Is the CCSD density matrix that of any state? Isocyanoborane (H₂BNC) with C–N at 1.7 Å, (10e, 10o)

The model geometry is planar C2v, with these bond lengths in Å: B–N 1.43; C–N 1.18; each B–H 1.20. Angles: B–N–C 180°, H1–B–N 118°. From there C–N is set to 1.7 Å, the pieces moving rigidly. H is the Coulomb Hamiltonian of 10 electrons in the 10 natural orbitals of a ¹A₁ CASSCF/cc-pVDZ solution, with 5 inner orbitals (4 a₁, 1 b₂) kept full. This finite model is defined by its integrals in double precision, and its lower bounds say nothing about the continuum.

Orbitals (C2v labels; main atomic weights):
1 (a₁): σ(B–N); N 2s 58%, B 2p 24%
2 (a₁): σ(C–N); C 2s 72%, N 2p 24%
3 (a₁): σ(C–N); C 2p 40%, N 2p 29%, C 2s 17%
4 (b₁): π(B–N, C–N); N 2p 70%, C 2p 17%
5 (b₂): in-plane π(C–N); N 2p 57%, C 2p 40%
6 (b₂): in-plane π*(C–N); C 2p 58%, N 2p 40%
7 (b₁): π*(C–N); C 2p 80%, N 2p 19%
8 (a₁): σ*(C–N); C 2p 58%, N 2p 18%
9 (b₁): π*(B–N); B 2p 56%, N 2p 8%, non-valence 33%
10 (a₁): σ*(B–N); B 2p 37%, B 2s 24%, N 2p 19%

The determinant Φ with occupations |2222200000⟩ lies at −117.8983 hartree. E is H's lowest singlet eigenvalue, in millihartree (mEh) from there, and −E will be called the correlation energy. Which positivity conditions do the CCSD moments break, and does that take the CCSD energy below E?

Energy bounds are rounded outwards (lower ones down, upper ones up), and the Hartree–Fock, MP2, CCSD and CCSD(T) energies towards E. The bounds' gaps, and the percentages that follow, come from the printed numbers.

⟨H⟩ is linear in the one- and two-electron density matrices (the moments), so its minimum under conditions that every state obeys is a lower bound, here certified in interval arithmetic. The minimizing moments are called the optimum. With annihilators a, occupations n = a†a and their total N, ⟨B†B⟩ ≥ 0 for any linear combination B of monomials aa (D), a†a† (Q) or a†a (G). For aaa (T1) or a†aa (T2), the three-electron terms cancel in ⟨B†B + BB†⟩ ≥ 0. The moments are spin-invariant, and obey the sum rules ⟨X(N − 10)⟩ = ⟨XS_z⟩ = 0 for X = 1 or a†a.

Full CI (5,072 ¹A₁ functions) gives a state Ψ with the leading weights |2222200000⟩ 0.814, |2222020000⟩ 0.054, |2221111000⟩ 0.028, |2212110100⟩ 0.014, |2211201100⟩ 0.0098, |2220202000⟩ 0.0092. Ψ proves E ≤ −237.72 and is numerically exact, so a lower bound's gap to that is its own slack. MP2, CCSD (iterated from the CISD amplitudes) and CCSD(T) are floating-point values for the same H, on the restricted Hartree–Fock solution that Φ relaxes to. Its HOMO–LUMO gap is 0.46 hartree. In mEh from Φ, it lies at −7.60, MP2 at −223.00, CCSD at −225.81 and CCSD(T) at −232.16.

The CCSD moments are symmetrized matrix elements between its left (Λ) and right states. They obey the sum rules and give its energy, but since the two states differ, squares need not be positive. Like the optima, they are uncertified. In this selection, n with no arrow counts both spins, and S is an orbital's spin.
rounded mean of | Ψ | CCSD | DQG+T1+T2 | DQG
n₁ | 1.983 | 1.984 | 1.982 | 1.973
n₂ | 1.964 | 1.967 | 1.962 | 1.946
n₃ | 1.927 | 1.938 | 1.921 | 1.905
n₄ | 1.906 | 1.942 | 1.895 | 1.876
n₅ | 1.813 | 1.820 | 1.806 | 1.782
n₆ | 0.194 | 0.183 | 0.201 | 0.225
n₇ | 0.110 | 0.074 | 0.122 | 0.153
n₈ | 0.067 | 0.056 | 0.071 | 0.079
n₉ | 0.019 | 0.018 | 0.021 | 0.036
n₁₀ | 0.017 | 0.016 | 0.018 | 0.027
a†₆↑a†₆↓a₅↓a₅↑ | −0.232 | −0.247 | −0.232 | −0.238
a†₇↑a†₇↓a₄↓a₄↑ | −0.098 | −0.071 | −0.101 | −0.114
a†₈↑a†₈↓a₃↓a₃↑ | −0.088 | −0.085 | −0.091 | −0.104
S₄·S₇ | −0.028 | −0.016 | −0.031 | −0.035
S₅·S₆ | −0.027 | −0.019 | −0.024 | −0.029

An eigenvalue is the least value of a condition's mean square over B with coefficients of norm 1. For the CCSD moments:
condition | eigenvalue | its operator B
D | −0.00097 | 0.75 a₆↓a₆↑ − 0.55 a₇↓a₇↑ − 0.24 a₈↓a₈↑ + 0.20 a₅↓a₅↑ − 0.15 a₉↓a₉↑ + …
Q | −0.0011 | 0.84 a†₅↑a†₅↓ − 0.39 a†₄↑a†₄↓ − 0.24 a†₃↑a†₃↓ + 0.21 a†₆↑a†₆↓ − 0.18 a†₂↑a†₂↓ + …
G | −0.0023 | 0.62 a†₄↑a₇↑ + 0.62 a†₄↓a₇↓ − 0.26 a†₄↑a₉↑ − 0.26 a†₄↓a₉↓ − 0.19 a†₅↑a₆↑ + …
T1 | −0.00043 | 0.93 a₉↑a₄↓a₄↑ + 0.28 a₇↑a₄↓a₄↑ + …
T2 | −0.0040 | 0.43 n₆↑a₅↑ + 0.40 n₆↓a₅↑ − 0.34 a†₅↓a₆↓a₆↑ − 0.25 n₅↓a₅↑ + 0.23 a†₇↑a₆↑a₄↑ + …

CCSD violates D, for example on orbitals 4 [π(B–N, C–N)], 5 [in-plane π(C–N)], 6 [in-plane π*(C–N)] and 7 [π*(C–N)]. Take B₁ = a₅↑a₄↑ and B₂ = a₇↑a₆↑.
rounded mean of | Ψ | CCSD
B₁†B₁ = n₄↑n₅↑ | 0.8687 | 0.8825
B₂†B₂ = n₆↑n₇↑ | 0.0103 | 0.0013
B₁†B₂ = a†₄↑a†₅↑a₇↑a₆↑ | 0.0545 | 0.0375
In the last column the cross term's size exceeds the Cauchy–Schwarz limit √(0.8825×0.0013) = 0.0339. For B = B₁ − 19B₂, ⟨B†B⟩ = 0.8825 + 361×0.0013 − 38×0.0375 = −0.0732, against 2.5160 in Ψ.

CCSD violates Q, for example on orbitals 4 [π(B–N, C–N)], 5 [in-plane π(C–N)], 6 [in-plane π*(C–N)] and 7 [π*(C–N)]. Take B₁ = a†₆↑a†₇↑ and B₂ = a†₄↑a†₅↑.
rounded mean of | Ψ | CCSD
B₁†B₁ = (1−n₆↑)(1−n₇↑) = 1 − n₆↑ − n₇↑ + n₆↑n₇↑ | 0.8582 | 0.8725
B₂†B₂ = (1−n₄↑)(1−n₅↑) = 1 − n₄↑ − n₅↑ + n₄↑n₅↑ | 0.0094 | 0.0012
B₁†B₂ = a₇↑a₆↑a†₄↑a†₅↑ = a†₄↑a†₅↑a₇↑a₆↑ | 0.0545 | 0.0375
In the last column the cross term's size exceeds the Cauchy–Schwarz limit √(0.8725×0.0012) = 0.0324. For B = B₁ − 18B₂, ⟨B†B⟩ = 0.8725 + 324×0.0012 − 36×0.0375 = −0.0887, against 1.9418 in Ψ.

CCSD violates G, for example on orbitals 4 [π(B–N, C–N)], 5 [in-plane π(C–N)], 6 [in-plane π*(C–N)] and 7 [π*(C–N)]. Take B₁ = a†₆↑a₄↓ and B₂ = a†₅↑a₇↓.
rounded mean of | Ψ | CCSD
B₁†B₁ = n₄↓(1−n₆↑) = n₄↓ − n₄↓n₆↑ | 0.8727 | 0.8861
B₂†B₂ = (1−n₅↑)n₇↓ = n₇↓ − n₅↑n₇↓ | 0.0170 | 0.0065
B₁†B₂ = a†₄↓a₆↑a†₅↑a₇↓ = a†₄↓a†₅↑a₇↓a₆↑ | 0.0972 | 0.0777
In the last column the cross term's size exceeds the Cauchy–Schwarz limit √(0.8861×0.0065) = 0.0759. For B = B₁ − 11B₂, ⟨B†B⟩ = 0.8861 + 121×0.0065 − 22×0.0777 = −0.0368, against 0.7913 in Ψ.

The lower bounds L are:
conditions | L | gap over −E | seconds
DQ | −3480.65 | 1364% | 0.6
DQG | −281.24 | 18% | 0.7
DQG+T1 | −261.21 | 9.9% | 1.9
DQG+T1+T2 | −241.63 | 1.6% | 15
Each comes with an identity ⟨H⟩ − L = a sum of squares, which holds for any moments that obey the sum rules. Split by condition, the certificates found give, in mEh:
certificate | moments | D | Q | G | T1 | T2 | rounding | ⟨H⟩ − L
DQ | Ψ | 1303.09 | 1939.82 | – | – | – | 0.02 | 3242.93
DQ | CCSD | 1314.17 | 1940.67 | – | – | – | 0.00 | 3254.84
DQG | Ψ | 3.98 | 9.60 | 29.92 | – | – | 0.02 | 43.52
DQG | CCSD | 3.82 | 10.32 | 41.28 | – | – | 0.01 | 55.43
DQG+T1 | Ψ | 0.58 | 1.62 | 10.13 | 11.14 | – | 0.02 | 23.49
DQG+T1 | CCSD | 0.53 | 2.26 | 22.43 | 10.16 | – | 0.02 | 35.40
DQG+T1+T2 | Ψ | 0.02 | 0.13 | 0.79 | 0.18 | 2.78 | 0.01 | 3.91
DQG+T1+T2 | CCSD | 0.02 | 0.28 | 4.55 | 0.21 | 10.76 | 0.00 | 15.82

CCSD is at least 11.91 mEh above E (about 5.0% of −E), although no state has its moments. CCSD(T) is at least 5.56 mEh above E (about 2.3% of −E). MP2 is at least 14.72 mEh above E (about 6.2% of −E).